An entropy bound for a polygonal well

(a) A particle in the plane has H = −∇² + N (ħ²/2m = 1), where N = max[2y − 2x, −2y, x − y, x]. Enclose its lowest energy E₀.
(b) As in (a), with N = max[4x − y, 2y − 2x, −2y].
(c) As in (a), with N = max[6x − y, 2y − 2x, −2y].

Bounds are rounded outwards (lower ones down, upper ones up). Percentage gaps come from the rounded numbers as printed.

(a) Cut the polygon N ≤ 1 into triangles from the origin. The polygon's sides are
  2y − 2x = 1 from (1, 3/2) to (−1, −1/2): area 1/2, |∇N|² = 8
  −2y = 1 from (−1, −1/2) to (1/2, −1/2): area 3/8, |∇N|² = 4
  x − y = 1 from (1/2, −1/2) to (1, 0): area 1/4, |∇N|² = 2
  x = 1 from (1, 0) to (1, 3/2): area 3/4, |∇N|² = 1
So its area is A = 1/2 + 3/8 + 1/4 + 3/4 = 15/8, and |∇N|² has the mean μ = (4 + 3/2 + 1/2 + 3/4)/(15/8) = 18/5.

The logarithmic Sobolev inequality and Gibbs's principle give βE₀ ≥ 2 + ln(πβ/Z) for every β > 0, where Z = ∫exp(−βN) = 2A/β². The best β makes the right side 3. The logarithmic Sobolev bound is E₀ ≥ 3(π/(2eA))^(1/3) = 3(4π/(15e))^(1/3) > 2.02.

The state exp(−aN²/2) has the energy μa + √(π/(4a)). The best width of the trial state gives E₀ ≤ 3(πμ/16)^(1/3) = 3(9π/40)^(1/3) < 2.68.

So 2.02 ≤ E₀ ≤ 2.68, a gap of 25% of the upper bound. A grid gives about 2.21 (uncertified).

(b) The polygon's sides are
  4x − y = 1 from (1/8, −1/2) to (1/2, 1): area 3/16, |∇N|² = 17
  2y − 2x = 1 from (1/2, 1) to (−1, −1/2): area 3/8, |∇N|² = 8
  −2y = 1 from (−1, −1/2) to (1/8, −1/2): area 9/32, |∇N|² = 4
So its area is A = 3/16 + 3/8 + 9/32 = 27/32, and |∇N|² has the mean μ = (51/16 + 3 + 9/8)/(27/32) = 26/3.

The logarithmic Sobolev bound is E₀ ≥ 3(π/(2eA))^(1/3) = 3(16π/(27e))^(1/3) > 2.64.

The best width of the trial state gives E₀ ≤ 3(πμ/16)^(1/3) = 3(13π/24)^(1/3) < 3.59.

So 2.64 ≤ E₀ ≤ 3.59, a gap of 26% of the upper bound. A grid gives about 2.92 (uncertified).

(c) The polygon's sides are
  6x − y = 1 from (1/12, −1/2) to (3/10, 4/5): area 13/120, |∇N|² = 37
  2y − 2x = 1 from (3/10, 4/5) to (−1, −1/2): area 13/40, |∇N|² = 8
  −2y = 1 from (−1, −1/2) to (1/12, −1/2): area 13/48, |∇N|² = 4
So its area is A = 13/120 + 13/40 + 13/48 = 169/240, and |∇N|² has the mean μ = (481/120 + 13/5 + 13/12)/(169/240) = 142/13.

The logarithmic Sobolev bound is E₀ ≥ 3(π/(2eA))^(1/3) = 3(120π/(169e))^(1/3) > 2.80.

The best width of the trial state gives E₀ ≤ 3(πμ/16)^(1/3) = 3(71π/104)^(1/3) < 3.87.

So 2.80 ≤ E₀ ≤ 3.87, a gap of 28% of the upper bound. A grid gives about 3.10 (uncertified).